H₆⁵⁺ as a ladder: a lower bound from the local energy, built term by term

An electron moves around these fixed nuclei, with positions (x, y, z) in bohr:
  1: charge 1 at (1, 0.5, 0)
  2: charge 1 at (1, −0.5, 0)
  3: charge 1 at (0, 0.5, 0)
  4: charge 1 at (0, −0.5, 0)
  5: charge 1 at (−1, 0.5, 0)
  6: charge 1 at (−1, −0.5, 0)
E is the ground-state energy. In atomic units, without the constant repulsion between the nuclei, H = −∇²/2 + V, where V is the sum over the nuclei of −(charge)/(distance from the nucleus). Write Δ for ∇².
A variational calculation with many Gaussians gives E ≈ −4.8933 (computed). The task is to prove a lower bound without a basis set.

Terms that are alike share a coefficient, and are written as sums:
  Σ is over all the nuclei
  Σ_A is over nuclei 1, 2, 5 and 6
  Σ_B is over nuclei 3 and 4
  Σ_K is over the pairs (1, 2) and (5, 6), 1.0 apart
  Σ_L is over the pairs (1, 3), (2, 4), (5, 3) and (6, 4), 1.0 apart
  Σ_M is over the pair (3, 4), 1.0 apart
  Σ_N is over the pairs (1, 4), (2, 3), (5, 4) and (6, 3), 1.4 apart
  Σ_T is over the triples (1, 2, 3), (2, 1, 4), (5, 6, 3) and (6, 5, 4)
  Σ_U is over the triples (1, 3, 4), (2, 4, 3), (5, 3, 4) and (6, 4, 3)
Inside a sum, a, b and d are the electron's distances from the first, second and third nucleus. So |∇a| = 1 and Δa = 2/a, and c = ∇a·∇b is the cosine of the angle between the directions to the two nuclei. Also r² = x² + y² + z².

The local energy of φ = exp(−S) is
  W = Hφ/φ = V + ΔS/2 − |∇S|²/2.
For any state ψ, integration by parts gives ⟨ψ|H − W|ψ⟩ = ∫|∇ψ − ψ∇φ/φ|²/2 ≥ 0, so E ≥ inf W (Barta's inequality). Here S must be finite inside the region. It may have cusps, but no kink across a surface, which would add a delta function to W. W is concave in the coefficients of S, so optimizing them is a convex problem with one constraint for each configuration, and only a few constraints are active. Adding a multiple of f to S changes W at the rate Δf/2 − ∇S·∇f. It can raise the best bound by at most its coefficient times the sum of these rates, weighted by the active constraints' Lagrange multipliers. Limits are for ε → 0⁺. Where W diverges, the constraint is that its leading coefficient is not negative, and the rates are those of that coefficient. The rates use the printed coefficients. Multipliers and optimized values are only computed. The multipliers add up to 1, apart from those where W diverges, and negligible ones are left out. “Proved” means that W ≥ the bound was verified for all configurations by interval arithmetic on boxes, with 1/r as a coordinate far away, and with each pole bounded through its coefficient. Proved bounds are rounded down, and the gaps and their percentages come from the bounds and E as printed.

Start with S = α Σ_A(a) + β Σ_B(a), a product of orbitals on all the nuclei. W's poles at the nuclei must not be negative, so α ≥ 1 and β ≥ 1. But far away all the ∇a are parallel, so |∇S|² tends to at least 36, and the best bound is only −18. S needs each cusp only near its own nucleus.

Each new term comes from a scan of simple ones, with additive constants sized from the variational calculation. Every candidate in turn is added, with all the coefficients roughly optimized, and one is picked by how close its bound comes to the computed E, with a penalty for a long formula. The other candidates shown are sampled afterwards, favouring those that gain, but leaving out any that beat it or nearly tie. Pairs of the candidates shown are tried too, though some may be skipped. A pair is kept only if it looks clearly better than those tried that include the term picked and have no tiny coefficient. The search also tries dropping a term that it added earlier, or changing any additive constant in it. These tries are reported only when they are adopted.

Round 1. About 170 candidates are tried for a term γf, including these:
  f = Σ_N(1/(2 + ab)), Δf = Σ_N(−2a/(b(2 + ab)²) − 2b/(a(2 + ab)²) − 2c/(2 + ab)² + 2a²/(2 + ab)³ + 2b²/(2 + ab)³ + 4abc/(2 + ab)³).
  f = ln(0.7 Σ_A(exp(−1.2a)) + Σ_B(exp(−1.2a))).
  f = ln(Σ(a)), for which, with m for the sum, ∇m = Σ((1)∇a), Δm = Σ(2/a) and Δf = Δm/m − |∇m|²/m².
  f = Σ_L(1/(a + b)), Δf = Σ_L(−2/(a(a + b)²) − 2/(b(a + b)²) + 4(1 + c)/(a + b)³).
  f = Σ_L(ln(a + b)), Δf = Σ_L(2/(a(a + b)) + 2/(b(a + b)) − 2(1 + c)/(a + b)²).
  f = Σ_L(a/(1 + b)), Δf = Σ_L(2/(a(1 + b)) − 2a/(b(1 + b)²) − 2c/(1 + b)² + 2a/(1 + b)³).
  f = ln(2 Σ_A(exp(−1.2a)) + Σ_B(exp(−1.2a))).
With all the coefficients optimized again:
  f | best γ | bound
  Σ_N(1/(2 + ab)) | −2.3 | −5.36
  ln(0.7 Σ_A(exp(−1.2a)) + Σ_B(exp(−1.2a))) | −1.6 | −5.03
  ln(Σ(a)) | 13 | −12.35
  Σ_L(1/(a + b)) | −0.99 | −6.92
  Σ_L(ln(a + b)) | 1.2 | −6.44
  Σ_L(a/(1 + b)) | −1.8 | −7.43
  ln(2 Σ_A(exp(−1.2a)) + Σ_B(exp(−1.2a))) | −1.8 | −5.21
Keep ln(0.7 Σ_A(exp(−1.2a)) + Σ_B(exp(−1.2a))), so that S = α Σ_A(a) + β Σ_B(a) + γ ln(0.7 Σ_A(exp(−1.2a)) + Σ_B(exp(−1.2a))).
With γ = −1.63, β = 0.06 and α = 0.14, E ≥ −5.029 is proved, which leaves a gap of 0.14 to the computed E.
At the optimum, the active constraints are:
  (1) (0, 0, 0.48), 0.69 from nuclei 3 and 4: multiplier 0.67
  (2) (1.21, 0.63, 0), 0.25 from nucleus 1: multiplier 0.22
  (3) (0, 0.79, 0), 0.29 from nucleus 3: multiplier 0.11

Round 2. About 150 candidates are tried for a term δf, including these:
  f = Σ_L(1/(a + b)).
  f = Σ_L(ln(a + b)).
  f = y²/(0.2 + r²)², Δf = 2/(0.2 + r²)² − 28y²/(0.2 + r²)³ + 24r²y²/(0.2 + r²)⁴.
  f = Σ_K(ln(a + b)), Δf = Σ_K(2/(a(a + b)) + 2/(b(a + b)) − 2(1 + c)/(a + b)²).
With all the coefficients optimized again:
  f | rates at (1), (2), (3) | weighted sum | best δ | bound
  Σ_L(1/(a + b)) | 1.0, 2.2, 0.78 | 1.2 | 0.049 | −4.976
  Σ_L(ln(a + b)) | −0.19, −3.9, −0.42 | −1.0 | −0.074 | −4.964
  y²/(0.2 + r²)² | 5.4, 0.29, −1.7 | 3.5 | 0.0045 | −5.021
  Σ_K(ln(a + b)) | −0.12, −1.1, −0.89 | −0.42 | −0.13 | −4.982
Keep Σ_L(ln(a + b)), so that S = α Σ_A(a) + β Σ_B(a) + γ ln(0.7 Σ_A(exp(−1.2a)) + Σ_B(exp(−1.2a))) + δ Σ_L(ln(a + b)).
With δ = −0.074, γ = −1.76, β = 0.14 and α = 0.122, E ≥ −4.967 is proved, which leaves a gap of 0.074.
At the optimum, the active constraints are:
  (1) (0.35, 0, 0), 0.61 from nuclei 3 and 4: multiplier 0.53
  (2) (1.34, 0.68, 0), 0.38 from nucleus 1: multiplier 0.42
  (3) (0, 0, 0.5), 0.71 from nuclei 3 and 4: multiplier 0.05

Round 3. About 140 candidates are tried for a term ηf, including these:
  f = Σ_L(ln(0.2 + ab)), Δf = Σ_L(2a/(b(0.2 + ab)) + 2b/(a(0.2 + ab)) + 2c/(0.2 + ab) − a²/(0.2 + ab)² − b²/(0.2 + ab)² − 2abc/(0.2 + ab)²).
  f = Σ_K(ln(2 + ab)), Δf = Σ_K(2a/(b(2 + ab)) + 2b/(a(2 + ab)) + 2c/(2 + ab) − a²/(2 + ab)² − b²/(2 + ab)² − 2abc/(2 + ab)²).
  f = Σ_K((a − b)²), Δf = Σ_K(12 − 4a/b − 4b/a − 4c).
  f = Σ_N((a − b)²/(a + b)²), Δf = Σ_N(4(a − b)/(a(a + b)²) − 4(a − b)/(b(a + b)²) + 4(1 − c)/(a + b)² − 4(a − b)²/(a(a + b)³) − 4(a − b)²/(b(a + b)³) + 12(1 + c)(a − b)²/(a + b)⁴).
  f = ln(2 + r²), Δf = 6/(2 + r²) − 4r²/(2 + r²)².
  f = Σ_N((a − b)²), Δf = Σ_N(12 − 4a/b − 4b/a − 4c).
With all the coefficients optimized again:
  f | rates at (1), (2), (3) | weighted sum | best η | bound
  Σ_L(ln(0.2 + ab)) | 5.8, −8.3, −0.73 | −0.45 | −0.0098 | −4.960
  Σ_K(ln(2 + ab)) | 1.08, −1.25, 0.288 | 0.062 | 0.18 | −4.955
  Σ_K((a − b)²) | 2.0, −1.3, 1.3 | 0.58 | no gain (meaning under about 1% of what is left to gain)
  Σ_N((a − b)²/(a + b)²) | 3.7, 0.97, 2.2 | 2.5 | 0.014 | −4.950
  ln(2 + r²) | 1.17, −1.29, 0.591 | 0.11 | 0.28 | −4.946
  Σ_N((a − b)²) | 7.3, −5.3, 7.3 | 2.0 | 0.0065 | −4.959
Keep ln(2 + r²), so that S = α Σ_A(a) + β Σ_B(a) + γ ln(0.7 Σ_A(exp(−1.2a)) + Σ_B(exp(−1.2a))) + δ Σ_L(ln(a + b)) + η ln(2 + r²).
With η = 0.3, δ = −0.05, γ = −1.83, β = 0.04 and α = 0.067, E ≥ −4.948 is proved, which leaves a gap of 0.055.
At the optimum, the active constraints are:
  (1) (0.42, 0.45, 0), 0.42 from nucleus 3: multiplier 0.38
  (2) (0, 0.9, 0), 0.40 from nucleus 3: multiplier 0.3
  (3) (0, 0, 0.76), 0.91 from nuclei 3 and 4: multiplier 0.24
  (4) (1.3, 0.6, 0), 0.32 from nucleus 1: multiplier 0.08

Round 4. About 130 candidates are tried for a term ζf, including these:
  f = Σ_L(ln(0.5 + ab)), Δf = Σ_L(2a/(b(0.5 + ab)) + 2b/(a(0.5 + ab)) + 2c/(0.5 + ab) − a²/(0.5 + ab)² − b²/(0.5 + ab)² − 2abc/(0.5 + ab)²).
  f = 1/Σ(a), for which, with m for the sum, ∇m = Σ((1)∇a), Δm = Σ(2/a) and Δf = 2|∇m|²/m³ − Δm/m².
  f = x²/(2 + r²), Δf = 2/(2 + r²) − 14x²/(2 + r²)² + 8r²x²/(2 + r²)³.
  f = z²/(0.2 + r²), Δf = 2/(0.2 + r²) − 14z²/(0.2 + r²)² + 8r²z²/(0.2 + r²)³.
  f = Σ_N((a − b)²/(a + b)²).
With all the coefficients optimized again:
  f | rates at (1), (2), (3), (4) | weighted sum | best ζ | bound
  Σ_L(ln(0.5 + ab)) | 2.8, −3.0, −3.3, −5.2 | −1.0 | −0.019 | −4.931
  1/Σ(a) | −0.086, 0.096, 0.080, 0.12 | 0.025 | 0.75 | −4.941
  x²/(2 + r²) | −0.0023, 0.36, 0.39, −0.94 | 0.13 | 0.027 | −4.944
  z²/(0.2 + r²) | 1.7, 0.99, −3.5, 0.44 | 0.14 | no gain
  Σ_N((a − b)²/(a + b)²) | 0.012, 0.85, 1.6, 0.57 | 0.69 | 0.011 | −4.940
Keep Σ_L(ln(0.5 + ab)), so that S = α Σ_A(a) + β Σ_B(a) + γ ln(0.7 Σ_A(exp(−1.2a)) + Σ_B(exp(−1.2a))) + δ Σ_L(ln(a + b)) + η ln(2 + r²) + ζ Σ_L(ln(0.5 + ab)).
With ζ = −0.019, η = 0.38, δ = −0.05, γ = −1.89, β = 0.031 and α = 0.063, E ≥ −4.932 is proved, which leaves a gap of 0.039.
At the optimum, the active constraints with the largest multipliers, apart from those where W diverges, are:
  (1) (0.51, 0, 0.73), 1.0 from nuclei 1, 2, 3 and 4: multiplier 0.27
  (2) (0.5, 0, 0), 0.71 from nuclei 1, 2, 3 and 4: multiplier 0.19
  (3) (0.4, 0.4, 0), 0.41 from nucleus 3: multiplier 0.19
  (4) (1.3, 0.6, 0), 0.32 from nucleus 1: multiplier 0.15

Round 5. About 120 candidates are tried for a term κf, including these:
  f = Σ_N(ln(2 + (a − b)²)), Δf = Σ_N(4(a − b)/(a(2 + (a − b)²)) − 4(a − b)/(b(2 + (a − b)²)) + 4(1 − c)/(2 + (a − b)²) + 8(a − b)²(c − 1)/(2 + (a − b)²)²).
  f = Σ_B(ln(0.2 + a)), Δf = Σ_B(2/(a(0.2 + a)) − 1/(0.2 + a)²).
  f = ln(Σ(1/(0.5 + a)²)), for which, with m for the sum, ∇m = Σ((−2/(0.5 + a)³)∇a), Δm = Σ(6/(0.5 + a)⁴ − 4/(a(0.5 + a)³)) and Δf = Δm/m − |∇m|²/m².
  f = Σ_N((a − b)⁴), Δf = Σ_N(8(a − b)³/a − 8(a − b)³/b + 24(1 − c)(a − b)²).
  f = Σ_L((a − b)⁴), Δf = Σ_L(8(a − b)³/a − 8(a − b)³/b + 24(1 − c)(a − b)²).
  f = Σ_U(abd/(a + b + d)²).
  f = ln(0.2 + r²), Δf = 6/(0.2 + r²) − 4r²/(0.2 + r²)².
With all the coefficients optimized again:
  f | best κ | bound
  Σ_N(ln(2 + (a − b)²)) | 0.019 | −4.923
  Σ_B(ln(0.2 + a)) | 0.013 | −4.927
  ln(Σ(1/(0.5 + a)²)) | no gain
  Σ_N((a − b)⁴) | −0.0012 | −4.925
  Σ_L((a − b)⁴) | −0.0048 | −4.921
  Σ_U(abd/(a + b + d)²) | no gain
  ln(0.2 + r²) | −0.0043 | −4.930
Keep Σ_L((a − b)⁴), so that S = α Σ_A(a) + β Σ_B(a) + γ ln(0.7 Σ_A(exp(−1.2a)) + Σ_B(exp(−1.2a))) + δ Σ_L(ln(a + b)) + η ln(2 + r²) + ζ Σ_L(ln(0.5 + ab)) + κ Σ_L((a − b)⁴).
With κ = −0.005, ζ = −0.035, η = 0.32, δ = −0.078, γ = −1.9, β = 0.105 and α = 0.0776, E ≥ −4.923 is proved, which leaves a gap of 0.030.
At the optimum, the active constraints are:
  (1) (0.6, 0, 0), 0.64 from nuclei 1 and 2: multiplier 0.39
  (2) (0, 0.78, 0), 0.28 from nucleus 3: multiplier 0.22
  (3) (0, 0, 1.2), 1.3 from nuclei 3 and 4: multiplier 0.17
  (4) (1.31, 0.78, 0), 0.42 from nucleus 1: multiplier 0.16
  (5) (0, 0, 0), 0.50 from nuclei 3 and 4: multiplier 0.06
  (6) (ε, 0.5, 0), on nucleus 3: εW → β − 0.606γ + 2δ + 4ζ − 8κ − 1 (to three digits), multiplier 0.039

Round 6. About 120 candidates are tried for a term νf, including these:
  f = Σ_T(abd/(a + b + d)²).
  f = Σ_N((a − b)²).
  f = ln(1.5 Σ_A(exp(−2a)) + Σ_B(exp(−2a))).
  f = ln(Σ(1/(0.5 + a))), for which, with m for the sum, ∇m = Σ((−1/(0.5 + a)²)∇a), Δm = Σ(2/(0.5 + a)³ − 2/(a(0.5 + a)²)) and Δf = Δm/m − |∇m|²/m².
  f = Σ_N(1/(a² + b²)), Δf = Σ_N(−12/(a² + b²)² + 8a²/(a² + b²)³ + 8b²/(a² + b²)³ + 16abc/(a² + b²)³).
  f = Σ_M(1/(2 + ab)), Δf = Σ_M(−2a/(b(2 + ab)²) − 2b/(a(2 + ab)²) − 2c/(2 + ab)² + 2a²/(2 + ab)³ + 2b²/(2 + ab)³ + 4abc/(2 + ab)³).
  f = Σ_N((a − b)⁴).
With all the coefficients optimized again:
  f | rates at (1), (2), (3), (4), (5), (6) | weighted sum | best ν | bound
  Σ_T(abd/(a + b + d)²) | 0.027, 0.18, −0.61, −0.61, 0.48, 0.49 | −0.10 | −0.033 | −4.9185
  Σ_N((a − b)²) | 6.14, −11.5, 4.26, −4.89, 6.11, −5.66 | −0.048 | no gain
  ln(1.5 Σ_A(exp(−2a)) + Σ_B(exp(−2a))) | −0.91, −0.67, 3.0, 1.0, −0.97, −1.2 | 0.063 | 0.049 | −4.9188
  ln(Σ(1/(0.5 + a))) | −0.35, −0.0057, 0.74, 0.86, −0.54, −0.79 | 0.062 | 0.019 | −4.9201
  Σ_N(1/(a² + b²)) | −10, 2.8, 2.3, 2.3, −5.9, 0 | −2.9 | −0.0036 | −4.9153
  Σ_M(1/(2 + ab)) | −0.12, −0.31, 0.31, 0.33, −0.20, −0.25 | −0.031 | −0.040 | −4.9205
  Σ_N((a − b)⁴) | 5.1, −39, 2.6, −24, 22, −23 | −9.6 | −0.00069 | −4.9162
Keep Σ_N(1/(a² + b²)), so that S = α Σ_A(a) + β Σ_B(a) + γ ln(0.7 Σ_A(exp(−1.2a)) + Σ_B(exp(−1.2a))) + δ Σ_L(ln(a + b)) + η ln(2 + r²) + ζ Σ_L(ln(0.5 + ab)) + κ Σ_L((a − b)⁴) + ν Σ_N(1/(a² + b²)).
With ν = −0.004, κ = −0.0043, ζ = −0.038, η = 0.28, δ = −0.074, γ = −1.897, β = 0.118 and α = 0.076, E ≥ −4.917 is proved, which leaves a gap of 0.024.

So far, S = 0.076 Σ_A(a) + 0.118 Σ_B(a) − 1.897 ln(0.7 Σ_A(exp(−1.2a)) + Σ_B(exp(−1.2a))) − 0.074 Σ_L(ln(a + b)) + 0.28 ln(2 + r²) − 0.038 Σ_L(ln(0.5 + ab)) − 0.0043 Σ_L((a − b)⁴) − 0.004 Σ_N(1/(a² + b²))
gives E ≥ −4.917. The gap is 0.48% of the binding energy, −E.

The search went further. Those steps are left out, as each gained little or was not proved, but they did lead to a better bound. The best one proved is E ≥ −4.9133, which leaves a gap of 0.020, and comes from
  S = 0.0777 Σ_A(a) + 0.137 Σ_B(a) − 1.918 ln(0.7 Σ_A(exp(−1.2a)) + Σ_B(exp(−1.2a))) − 0.073 Σ_L(ln(a + b)) + 0.246 ln(2 + r²) − 0.047 Σ_L(ln(0.5 + ab)) − 0.005 Σ_L((a − b)⁴) − 0.003 Σ_N(1/(a² + b²)) + 0.004 Σ_M(ln(0.5 + (a − b)²)).